Anticommutation bounds for the Kitaev–Γ model on a 10-site fragment of the triangular lattice

With Pauli matrices X, Y, Z on 10 sites, H is the sum of
3XᵢXⱼ − YᵢZⱼ − ZᵢYⱼ on i–j = 2–4, 3–5, 6–8, 7–9
3YᵢYⱼ − XᵢZⱼ − ZᵢXⱼ on i–j = 2–3, 4–5, 6–7, 8–9
3ZᵢZⱼ − XᵢYⱼ − YᵢXⱼ on i–j = 1–2, 3–4, 5–6, 7–8, 9–10
Bound its lowest eigenvalue E₀.

Bounds, including those on the stars' eigenvalues, are rounded outwards (lower ones down, upper ones up). Percentages come from the printed bounds.

The 39 terms alone give E₀ ≥ −13×3 − 26×1 = −65. If strings P anticommute in pairs, (Σ cP)² = Σ c². Split H into such groups, and add up their minima:
  3X₂X₄ + 3Y₂Y₃ + 3Z₁Z₂ ≥ −√27
  −Y₂Z₄ − X₄Z₅ − X₃Y₄ ≥ −√3
  −Z₂Y₄ − X₂Z₃ − X₁Y₂ ≥ −√3
  3X₃X₅ + 3Y₄Y₅ + 3Z₃Z₄ ≥ −√27
  −Y₃Z₅ − Z₄X₅ − Y₅X₆ ≥ −√3
  −Z₃Y₅ − Z₂X₃ − Y₃X₄ ≥ −√3
  3X₆X₈ + 3Y₆Y₇ + 3Z₅Z₆ ≥ −√27
  −Y₆Z₈ − X₈Z₉ − X₇Y₈ ≥ −√3
  −Z₆Y₈ − X₆Z₇ − X₅Y₆ ≥ −√3
  3X₇X₉ + 3Y₈Y₉ + 3Z₉Z₁₀ ≥ −√27
  −Y₇Z₉ − Z₆X₇ + 3Z₇Z₈ ≥ −√11
  −Z₇Y₉ − Z₈X₉ − Y₇X₈ ≥ −√3
  −Y₁X₂ ≥ −1
  −X₉Y₁₀ ≥ −1
  −Y₉X₁₀ ≥ −1
So E₀ ≥ −4×√27 − 7×√3 − √11 − 3×1 ≥ −39.226.

Halving some terms between two groups does better:
  3X₂X₄ + 3Y₂Y₃ + 3Z₁Z₂ ≥ −√27
  −Y₂Z₄ − Z₂X₃ − Y₁X₂ ≥ −√3
  −0.5Z₂Y₄ − 0.5X₂Z₃ − X₁Y₂ ≥ −√1.5
  −0.5Z₂Y₄ − 0.5X₂Z₃ − Y₃X₄ ≥ −√1.5
  3X₃X₅ + 3Y₄Y₅ + 3Z₃Z₄ ≥ −√27
  −Y₃Z₅ − Z₄X₅ − X₃Y₄ ≥ −√3
  −Z₃Y₅ − X₄Z₅ − X₅Y₆ ≥ −√3
  1.5X₆X₈ + 1.5Y₆Y₇ + 3Z₅Z₆ ≥ −√13.5
  1.5X₆X₈ + 1.5Y₆Y₇ + 3Z₇Z₈ ≥ −√13.5
  −Y₆Z₈ − Z₆X₇ − Y₅X₆ ≥ −√3
  −Z₆Y₈ − X₆Z₇ − Y₇X₈ ≥ −√3
  3X₇X₉ + 3Y₈Y₉ + 3Z₉Z₁₀ ≥ −√27
  −0.5Y₇Z₉ − 0.5Z₈X₉ − X₇Y₈ ≥ −√1.5
  −0.5Y₇Z₉ − 0.5Z₈X₉ − Y₉X₁₀ ≥ −√1.5
  −Z₇Y₉ − X₈Z₉ − X₉Y₁₀ ≥ −√3
So E₀ ≥ −3×√27 − 6×√3 − 4×√1.5 − 2×√13.5 ≥ −38.229.

Or split H into stars, each with half of each of one site's bonds. Their lowest eigenvalues are at least −1.501 for {1,10} and −3.062 for {2…9}, so E₀ ≥ −27.498.

From above, take a stabilizer state with Y₃Z₅ = Z₆Y₈ = X₄Z₅ = Z₆X₇ = X₁Y₂ = Y₉X₁₀ = +1 and Y₂Y₃ = Y₈Y₉ = Z₅Z₆ = −1. Then Y₃X₄ = Y₃Z₅·X₄Z₅ = +1 and X₇Y₈ = Z₆Y₈·Z₆X₇ = +1. The other 28 terms average 0, as each anticommutes with one of these (X₂X₄ with Y₂Y₃, Y₂Z₄ with X₄Z₅, Z₂Y₄ with Y₂Y₃, X₃X₅ with Y₂Y₃, Z₃Y₅ with Y₂Y₃, X₆X₈ with Z₆X₇, Y₆Z₈ with Z₆X₇, X₇X₉ with Y₈Y₉, …). So E₀ ≤ −3×3 − 8×1 = −17.

Diagonalization certifies −23.73154 ≤ E₀ ≤ −23.73153. Relative to that upper bound, the groups are 61% off, the stars 16% and the stabilizer state 28%. A moment bound minimizes ⟨H⟩ requiring only ⟨O†O⟩ ≥ 0, for O in the span of 1 and:
  the 30 single Paulis (210 moments after symmetry): E₀ ≥ −58.178, 145% off
  the 39 terms, knowing only which anticommute (Lovász): E₀ ≥ −37.750, 59% off
  the terms, with their true products (302 moments): E₀ ≥ −26.442, 11% off
  + all strings on a site or bond (2343 moments, 5 s): E₀ ≥ −24.330, 2.5% off

Uncertified means of each type of term:
term | Lovász | last relaxation | a ground state
XX | −0.530 | −0.493 | −0.467
YZ | 0.530 | 0.145 | 0.171
ZY | 0.530 | 0.145 | 0.171
YY | −0.530 | −0.493 | −0.467
XZ | 0.530 | 0.145 | 0.171
ZX | 0.530 | 0.145 | 0.171
ZZ | −0.662 | −0.570 | −0.523
XY | 0.662 | 0.162 | 0.196
YX | 0.662 | 0.162 | 0.196